Choosing N-representability conditions beyond P, Q and G: 8 electrons in 7 orbitals of the molecule C=BCl

The molecule CH₂BCl (SMILES C=BCl). It lies in the yz plane. Bond lengths in Å: C–B 1.38; B–Cl 1.64. We keep 8 electrons in 7 localized RHF/cc-pVDZ orbitals, and freeze the other 22. Filled in the mean field: 1 = σ(B–Cl), 2 = sp(Cl), 3 = py(Cl), 4 = πx(C–B). Empty: 5 = py(B), 6 = πx*(C–B), 7 = σ*(B–Cl).

H = Σ h_pq E_pq + ½ Σ (pq|rs)(E_pq E_rs − δ_qr E_ps), where E_pq = a_p†a_q + b_p†b_q, and a and b annihilate up and down electrons. Our bounds are for this finite model, defined by these rounded integrals, with h_pq = h_qp, (pq|rs) = (qp|rs) = (rs|pq) and all others zero. Repulsion integrals under 5 were replaced by their mean field. All energies are in millihartree.
h11 = −3907, h22 = −3582, h33 = −3256, h44 = −2116, h55 = −2417, h66 = −2090, h77 = −2692, h12 = −272, h17 = 245, h27 = 158, h35 = 146, h46 = 305
(11|11) = 685, (11|22) = 407, (11|33) = 478, (11|44) = 282, (11|55) = 413, (11|66) = 351, (11|77) = 555, (22|22) = 637, (22|33) = 488, (22|44) = 181, (22|55) = 270, (22|66) = 228, (22|77) = 392, (33|33) = 505, (33|44) = 213, (33|55) = 317, (33|66) = 259, (33|77) = 418, (44|44) = 431, (44|55) = 349, (44|66) = 417, (44|77) = 297, (55|55) = 470, (55|66) = 388, (55|77) = 420, (66|66) = 442, (66|77) = 361, (77|77) = 511
(12|12) = 13, (13|13) = 57, (14|14) = 8, (15|15) = 21, (16|16) = 16, (17|17) = 107, (23|23) = 77, (25|25) = 16, (26|26) = 9, (27|27) = 38, (35|35) = 40, (37|37) = 22, (45|45) = 10, (46|46) = 112, (47|47) = 11, (56|56) = 16, (57|57) = 41, (67|67) = 30
(11|12) = 12, (11|17) = −32, (11|27) = −68, (11|35) = −5, (11|46) = −86, (22|12) = 10, (22|17) = −92, (22|27) = 41, (22|35) = −86, (22|46) = −42, (33|12) = 27, (33|17) = −74, (33|27) = −20, (33|35) = −61, (33|46) = −51, (44|12) = −7, (44|17) = 51, (44|27) = −32, (44|35) = 38, (44|46) = 42, (55|12) = −9, (55|17) = 66, (55|27) = −46, (55|35) = 47, (55|46) = −62, (66|12) = −8, (66|17) = 59, (66|27) = −39, (66|35) = 37, (66|46) = 7, (77|17) = 8, (77|27) = −49, (77|46) = −84
(12|17) = −25, (12|27) = −9, (12|35) = −12, (13|15) = 11, (13|23) = 37, (13|25) = −18, (13|37) = −19, (13|57) = 30, (14|16) = −10, (14|47) = 8, (14|67) = −15, (15|37) = 12, (15|57) = 25, (16|47) = −12, (16|67) = 20, (17|27) = −11, (17|35) = 49, (17|46) = −21, (23|25) = −32, (23|37) = −16, (23|57) = 10, (25|57) = −12, (26|67) = −8, (27|35) = −13, (27|46) = 12, (35|46) = −7, (45|56) = −10, (47|67) = −17

How cheaply can we bound the energy E of the lowest singlet to within 1? The variational 2-RDM (two-electron reduced density matrix) lower bound, or bootstrap, is a semidefinite program. Its unknowns are the one- and two-body moments (expectation values), and it minimizes ⟨H⟩ under conditions that the true state meets. The moments that it finds, the minimizer, need not be those of any state. They can be taken real, and averaged over spin rotations and the changes of orbitals' signs that leave H unchanged. We start with the sum rules ⟨N⟩ = 8, ⟨E_pq N⟩ = 8⟨E_pq⟩ and ⟨S²⟩ = 0, and with ⟨O†O⟩ ≥ 0 for every O that removes two electrons (the P condition), adds two (Q) or moves one (G). At each step we try further conditions, going on to larger ones, up to a limit, if none gains much. We shortlist them by their results, and from that list keep the cheapest that meets the target, or else the cheapest that gains at least three quarters as much as the best.

For orbital 1, say, n1 = E11, m1 = 2 − n1, S1 is its spin, and z1, s1 and d1 project on zero, single and double occupation. A configuration lists the number of electrons in each orbital. The upper bound comes from a truncated configuration-interaction (CI) trial state, here CISDT (up to three electrons moved from 2222000), at −15611.89. Its main configurations, with their weights rounded down, are 2222000 96.4%, 2220020 2.3%, 1212101 0.33%, 0222002 0.27%, 2202200 0.10%, 2212100 0.08%. We build several such states with the help of full CI, which is affordable here, and pick one with a small error. Full CI also guides the search, by showing how much is left to gain. Numbers are computed in floating point unless they are called proved. Proved bounds are rounded outwards. Unproved energies and gains can be off by 1 in their last digit, as we round them so that they add up. Working uses the printed numbers, an expectation value given without working uses the unrounded moments, and a 0 may be a small number rounded.

Step 1. P, Q and G give −15615.02, which leaves a gap of 3.13. We show a few of the moments, rounded, in units of 10⁻⁴. We mostly pick ones that differ a lot from the trial state's, or that a test below depends on.
moment | meaning | trial state | minimizer
z4 | πx(C–B) empty | 242 | 269
m4n5 | holes in πx(C–B) times electrons in py(B) | 6 | 178
m4n6 | holes in πx(C–B) times electrons in πx*(C–B) | 974 | 1075
n5n6 | electrons in py(B) times electrons in πx*(C–B) | 1 | 144
S4·S7 | spin correlation of πx(C–B) and σ*(B–Cl) | 1 | 8
E64² | a pair from πx(C–B) to πx*(C–B) | −3044 | −3184
E71E53 | electrons from σ(B–Cl) to σ*(B–Cl) and from py(Cl) to py(B) | −1085 | −1226
Against the trial state, the minimizer changes the terms of H that move no electrons by +5.2. Among the others, it saves most on moving a pair from πx(C–B) to πx*(C–B) (−1.6), then two electrons from σ(B–Cl) and py(Cl) to py(B) and σ*(B–Cl) (−1.4), then a pair from σ(B–Cl) to σ*(B–Cl) (−1.3).
With K = n5 + n6 + n7 electrons excited, ⟨K(K − 1)⟩/⟨K⟩ would be 1 for double excitations alone. It is 0.99 in the trial state and 1.67 in the minimizer, whose excitations come in larger bunches.

Erdahl's T1 condition is ⟨O†O + OO†⟩ ≥ 0 for any sum O of products of three annihilators. The three-body terms cancel. T2 is like T1, but for products of a creator followed by two annihilators. The negative eigenvalues of the whole T1 matrix, over spin orbitals, add up to −704 in those units, with most weight on products of the orbitals 367 (10%), 445 (9%), 456 (8%) and 145 (8%). Those of T2 add up to −3640, led by 6†45 (6%), 4†36 (5%), 6†46 (4%) and 4†46 (4%).

To find the numbered tests, we scan thousands of simple inequalities at the minimizer, and pick a few that it breaks, favouring short ones with a large estimated gain.

(1) An odd number of electrons in πx(C–B), py(B) and πx*(C–B) leaves a net spin. With Y = m4 − n5 − n6 + 1 and T = S4 + S5 + S6, Y + 2Tz is odd, so its square is at least 1, and averaging over rotations gives 3Y² + 4T² ≥ 3.
⟨Y²⟩ = ⟨1 + 3 m4 − n5 − n6 + 2 z4 + 2 d5 + 2 d6 − 2 m4n5 − 2 m4n6 + 2 n5n6⟩ = 10000 + 3(545) − 111 − 542 + 2(269) + 2(30) + 2(269) − 2(178) − 2(1075) + 2(144) = 9900
⟨T²⟩ = ⟨¾ s4 + ¾ s5 + ¾ s6 + 2 S4·S5 + 2 S4·S6 + 2 S5·S6⟩ = ¾(7) + ¾(50) + ¾(4) + 2(−4) + 2(−3) + 2(0) ≈ 32
⟨3Y² + 4T² − 3⟩ = 3(9900) + 4(32) − 30000 = −172, which is impossible. The trial state gives 51.

(2) The spin of σ*(B–Cl) can couple to πx(C–B) only while that holds one electron, and S4·S7 is −¾ in a singlet and ¼ in a triplet. So S4·S7 ≤ ¼ s4.
⟨¼ s4 − S4·S7⟩ = ¼(7) − 8 = −6.25, which is impossible. The trial state gives 2.2. Mixing in 6.25/8.45 ≈ 74% of the trial state would repair it, so alone it can close at most that much of the gap.

T2′ extends T2 by letting each of its two squares add its own single annihilators, on any of the same orbitals, to O. Braces limit O to some orbitals. Three sets in braces give the orbitals for each of O's three factors. Doublet or quartet limits O to that spin. We can ask that a few orbitals have a positive reduced density matrix, with only the electron numbers and spins that the other orbitals can complete. Its higher moments are new unknowns, shared with any other condition on those orbitals.
A condition's cost is its number of Lagrange multipliers: one for an equation or inequality, and r(r + 1)/2 for each spin block with r rows, which makes 3724 for P, Q and G. Its least eigenvalue is that of its matrix at the current minimizer, in the moments' units, with a row for each distinct product of operators. Its gain is the rise in the bound when we add it and solve again. A density matrix has a row for each allowed state. Higher moments are chosen to make the least eigenvalue as large as possible, even where kept conditions share them.
To search for good orbitals for a type of condition, we estimate the gains of many choices, solve with up to three of the most promising, and list the best. Other candidates may just take the orbitals of a numbered test. In all we solve with 14 conditions, and list 7.
condition | cost | least eigenvalue | gain
(2) alone | 1 | – | 0.04
T2′ on {4,7} | 81 | −11 | 0.04
density matrix of {4,5,6} | 105 | −3.4 | 0.39
quartet T1 on {1,3,4,5,6,7} | 210 | −7.4 | 0.27
T1 on {3,4,5,6} | 220 | −37 | 0.58
density matrices of {1,4,6}, {1,4,7} and {4,5,6} | 315 | −3.4 | 0.64
T1 on {1,4,6}{4,5,6}{4,5,6,7} | 551 | −25 | 0.76
We keep T1 on {3,4,5,6}, and the gap falls to 2.55.

Step 2.
moment | meaning | trial state | minimizer
m1m4 | holes in σ(B–Cl) times holes in πx(C–B) | 8 | 92
m4n7 | holes in πx(C–B) times electrons in σ*(B–Cl) | 12 | 94
E64² | a pair from πx(C–B) to πx*(C–B) | −3044 | −3178
E41E76 | electrons from σ(B–Cl) to πx(C–B) and from πx*(C–B) to σ*(B–Cl) | 127 | 210
E71E53 | electrons from σ(B–Cl) to σ*(B–Cl) and from py(Cl) to py(B) | −1085 | −1224
⟨K(K − 1)⟩/⟨K⟩ is 1.30, against 0.99 in the trial state.

The negative eigenvalues of T1 add up to −352, led by 167 (11%), 467 (10%), 156 (8%) and 347 (8%). Those of T2 add up to −1901, led by 6†46 (5%), 4†46 (4%), 4†17 (3%) and 7†17 (3%).

(3) This tests the amplitude for moving two electrons from σ(B–Cl) and πx*(C–B) to πx(C–B) and σ*(B–Cl) with the T2 operators u = E14a3, v = E74a5 and w = E76a3, writing (u,v) for ⟨u†v + vu†⟩.
(u,u) = ⟨m1 − ½ m1m3 − ½ m1m4 + ½ m3m4 − 2 S1·S4⟩ = 119 − ½(56) − ½(92) + ½(3) − 2(−10) = 66.5
(v,v) = ⟨n5 − ½ m4n5 + ½ m4n7 − ½ n5n7 − 2 S4·S7⟩ = 98 − ½(27) + ½(94) − ½(70) − 2(7) = 82.5
(w,w) = ⟨n6 − ½ m3n6 + ½ m3n7 − ½ n6n7 − 2 S6·S7⟩ = 542 − ½(5) + ½(68) − ½(88) − 2(−7) = 543.5
(u,v) = ⟨−½ E71E35⟩ = −½(118) = −59
(u,w) = ⟨E41E76⟩ = 210
(v,w) = ⟨½ E64E35⟩ = ½(−51) = −25.5
For O = 6u + 3v − 2w, (O,O) = 36(66.5) + 9(82.5) + 4(543.5) + 36(−59) − 24(210) − 12(−25.5) = −1547.5, which is impossible. The trial state gives 1566.

We solve with 14 conditions, and list 7.
condition | cost | least eigenvalue | gain
(3) with any coefficients | 6 | −32 | 0.17
T2′ on {1,2} | 81 | −0.69 | 0.01
T1 on {4,6}{4,6}{1,2,7} | 84 | −15 | 0.27
T2 on {1,7}†{3,5}{4,6} | 172 | −19 | 0.34
quartet T1 on {1,3,4,5,6,7} | 210 | −4.1 | 0.08
density matrices of {1,2,6}, {1,2,7} and {3,5,7} | 315 | −0.41 | 0.14
T2 on {1,2,7} | 423 | −1.2 | 0.05
We keep T1 on {4,6}{4,6}{1,2,7}, and the gap falls to 2.28.

Step 3.
moment | meaning | trial state | minimizer
d5 | py(B) doubly occupied | 14 | 30
m1m4 | holes in σ(B–Cl) times holes in πx(C–B) | 8 | 78
m4n7 | holes in πx(C–B) times electrons in σ*(B–Cl) | 12 | 77
S1·S5 | spin correlation of σ(B–Cl) and py(B) | 7 | 13
E71E53 | electrons from σ(B–Cl) to σ*(B–Cl) and from py(Cl) to py(B) | −1085 | −1210
⟨K(K − 1)⟩/⟨K⟩ is 1.25, against 0.99 in the trial state.

The negative eigenvalues of T1 add up to −256, led by 156 (9%), 167 (9%), 157 (8%) and 347 (7%). Those of T2 add up to −1459, led by 4†17 (5%), 6†46 (4%), 1†34 (3%) and 1†17 (3%).

(4) W = S3·S5 − S1·S5 vanishes unless py(B) has an unpaired electron. If only orbital 3 has one too, W ≥ −¾, and if only 1 has, W ≥ −¼. If both have, W is 0 in the quartet and ±½√3 in the doublets. So, rounding down, W ≥ −⅞ s5.
⟨⅞ s5 + S3·S5 − S1·S5⟩ = ⅞(49) + (−39) − 13 ≈ −9.1, which is impossible. The trial state gives 2.4. So alone it can close at most 9.1/11.5 ≈ 79% of the gap.

We solve with 22 conditions, and list 11.
condition | cost | least eigenvalue | gain
(4) alone | 1 | – | 0.03
T1 on {1,5,7} | 37 | −3.9 | 0.03
density matrix of {1,3,5} | 105 | −0.68 | 0.06
T2 on {1,7}†{3,5}{4,6} | 172 | −13 | 0.27
quartet T1 on {1,3,4,5,6,7} | 210 | −4.0 | 0.12
density matrices of {1,3,5}, {1,4,7}, {1,5,7} and {3,5,7} | 420 | −0.68 | 0.38
T2 on {1,4,7} | 423 | −6.1 | 0.06
T1 on {5,7}{6,7}{1,2,3,4} | 484 | −7.8 | 0.30
T1 on {1,2,4,6,7} | 875 | −9.7 | 0.35
quartet T2 on {1,3,4,6,7}†{1,5,6,7}{4,5,6,7} | 1275 | −11 | 0.45
T1 on {4,6,7}{1,4,6,7}{1,2,5,6,7} | 1411 | −9.6 | 0.40
The last addition has raised the gain of quartet T1 on {1,3,4,5,6,7} from 0.08 to 0.12. We keep the density matrices of {1,3,5}, {1,4,7}, {1,5,7} and {3,5,7}, and the gap falls to 1.90.

Step 4.
moment | meaning | trial state | minimizer
m1m4 | holes in σ(B–Cl) times holes in πx(C–B) | 8 | 58
m4n6 | holes in πx(C–B) times electrons in πx*(C–B) | 974 | 1040
m4n7 | holes in πx(C–B) times electrons in σ*(B–Cl) | 12 | 62
n6n7 | electrons in πx*(C–B) times electrons in σ*(B–Cl) | 11 | 54
E64² | a pair from πx(C–B) to πx*(C–B) | −3044 | −3138
Against the trial state, the minimizer changes the terms of H that move no electrons by +3.83. Among the others, it saves most on moving a pair from πx(C–B) to πx*(C–B) (−1.05), then two electrons from σ(B–Cl) and py(Cl) to py(B) and σ*(B–Cl) (−0.88), then two electrons from σ(B–Cl) and πx(C–B) to πx*(C–B) and σ*(B–Cl) (−0.73).
⟨K(K − 1)⟩/⟨K⟩ is 1.20, against 0.99 in the trial state.

The negative eigenvalues of T1 add up to −195, led by 167 (8%), 456 (8%), 157 (7%) and 367 (7%). Those of T2 add up to −934, led by 6†46 (5%), 7†17 (4%), 4†17 (3%) and 6†67 (3%).

(5) This tests the amplitude for moving two electrons from σ(B–Cl) and πx*(C–B) to πx(C–B) and σ*(B–Cl) with the T2 operators u = E74a6, v = E76a4, w = E14a4 and x = E67a4.
(u,u) = ⟨n6 − ½ m4n6 + ½ m4n7 − ½ n6n7 − 2 S4·S7⟩ = 6
(v,v) = ⟨n6 − ½ m4n6 + ½ m4n7 − ½ n6n7 − 2 S6·S7⟩ = 34
(w,w) = ⟨½ m1 + z4 − ½ m1m4⟩ = 288
(x,x) = ⟨n7 + ½ m4n6 − ½ m4n7 − ½ n6n7 − 2 S6·S7⟩ = 617
(u,v) = ⟨−½ n6 + ¼ m4n6 − ¼ m4n7 + ¼ n6n7 − S4·S6 + S4·S7 + S6·S7⟩ = −8
(u,w) = ⟨−½ E41E76 − ½ E71E46⟩ = −47
(u,x) = ⟨−½ E76²⟩ = −24
(v,w) = ⟨½ E41E76⟩ = 92
(v,x) = ⟨E76²⟩ = 47
(w,x) = ⟨½ E14E76⟩ = 11
For O = 11u − 8v + 4w + x, (O,O) = 121(6) + 64(34) + 16(288) + 617 − 176(−8) + 88(−47) + 22(−24) − 64(92) − 16(47) + 8(11) = −1681, which is impossible. The trial state gives 1766. So alone it can close at most 1681/3447 ≈ 49% of the gap.

We solve with 15 conditions, and list 7.
condition | cost | least eigenvalue | gain
(5) alone | 1 | – | 0.01
T2′ on {1,2} | 81 | −0.61 | 0.00
quartet T1 on {1,3,4,5,6,7} | 210 | −3.0 | 0.07
density matrices of {1,2,4}, {1,2,6} and {1,2,7} | 315 | −0.28 | 0.11
T2 on {1,2,7} | 423 | −0.96 | 0.02
density matrix of {1,4,6,7} | 902 | −0.30 | 0.59
T1 on {1,3,4}{1,6,7}{1,4,5,7} | 1299 | −7.7 | 0.20
We keep the density matrix of {1,4,6,7}, and the gap falls to 1.31.

Step 5.
moment | meaning | trial state | minimizer
m4 | holes in πx(C–B) | 497 | 536
n6 | electrons in πx*(C–B) | 495 | 529
m4n5 | holes in πx(C–B) times electrons in py(B) | 6 | 44
E64² | a pair from πx(C–B) to πx*(C–B) | −3044 | −3135
E71² | a pair from σ(B–Cl) to σ*(B–Cl) | −1019 | −1079

The negative eigenvalues of T1 add up to −81, led by 367 (11%), 167 (8%), 145 (8%) and 456 (6%). Those of T2 add up to −454, led by 7†45 (4%), 6†46 (3%), 5†67 (3%) and 7†17 (3%).

We solve with 24 conditions, and list 12.
condition | cost | least eigenvalue | gain
T1 on {1,4,5,6} | 220 | −0.48 | 0.00
density matrices of {1,2,3}, {1,2,4}, {1,2,5} and {1,2,7} | 420 | −0.13 | 0.10
T2 on {1,2,7} | 423 | −1.1 | 0.03
quartet T1 | 630 | −2.0 | 0.04
T1 on {3,5}{1,4,6}{2,6,7} | 731 | −2.0 | 0.03
density matrices of {1,2,5,7} and {1,3,5,7} | 1804 | −0.13 | 0.36
T1 on {1,2,3,4,5,7} | 2695 | −3.2 | 0.10
T2′ on {1,2,5,7} | 2928 | −2.2 | 0.10
T2 on {1,2,3,5,7}†{1,7}{2,3,5,7} | 3480 | −4.0 | 0.12
T1 on {4,5,7}{1,5,6,7}{1,2,3,4,6,7} | 3487 | −2.3 | 0.07
T2 on {1,2,3,5,7}†{1,2,5,7}{1,2,5,7} | 3705 | −3.3 | 0.14
all of T1 | 6958 | −3.6 | 0.24
We keep the density matrices of {1,2,5,7} and {1,3,5,7}, and the gap falls to 0.95.

These five additions cost 3430, and meet the target. Leaving out each addition in turn would lose 0.13, 0.00, 0.00, 0.60 and 0.36. So the density matrices of {1,3,5}, {1,4,7}, {1,5,7} and {3,5,7}, the costliest that the target can spare, could now be dropped, which would save 420 and leave a gap of 0.95. For comparison, P, Q and G would leave 1.25 with all of T1 at a cost of 6958, or 0.65 with all of T2′ at a cost of 74781.

For the conditions that we kept, the Lagrange multipliers write H as a constant plus terms with nonnegative expectation values (a sum-of-squares certificate, too long to print). Rounding them and the trial state, checking in exact arithmetic and rounding the result outwards proves −15612.84 ≤ E ≤ −15611.89.
Evaluating the certificate in the trial state shows where the remaining gap is, rounded so as to add up: 0.10 in P, 0.11 in Q, 0.58 in G, 0.03 in T1 on {3,4,5,6}, 0.01 in the density matrices of {1,3,5}, {1,4,7}, {1,5,7} and {3,5,7}, 0.04 in the density matrix of {1,4,6,7} and 0.08 in the density matrices of {1,2,5,7} and {1,3,5,7}. The other condition has under 0.01. Full CI gives −15612.51, so 0.62 of the gap is the trial state's own error.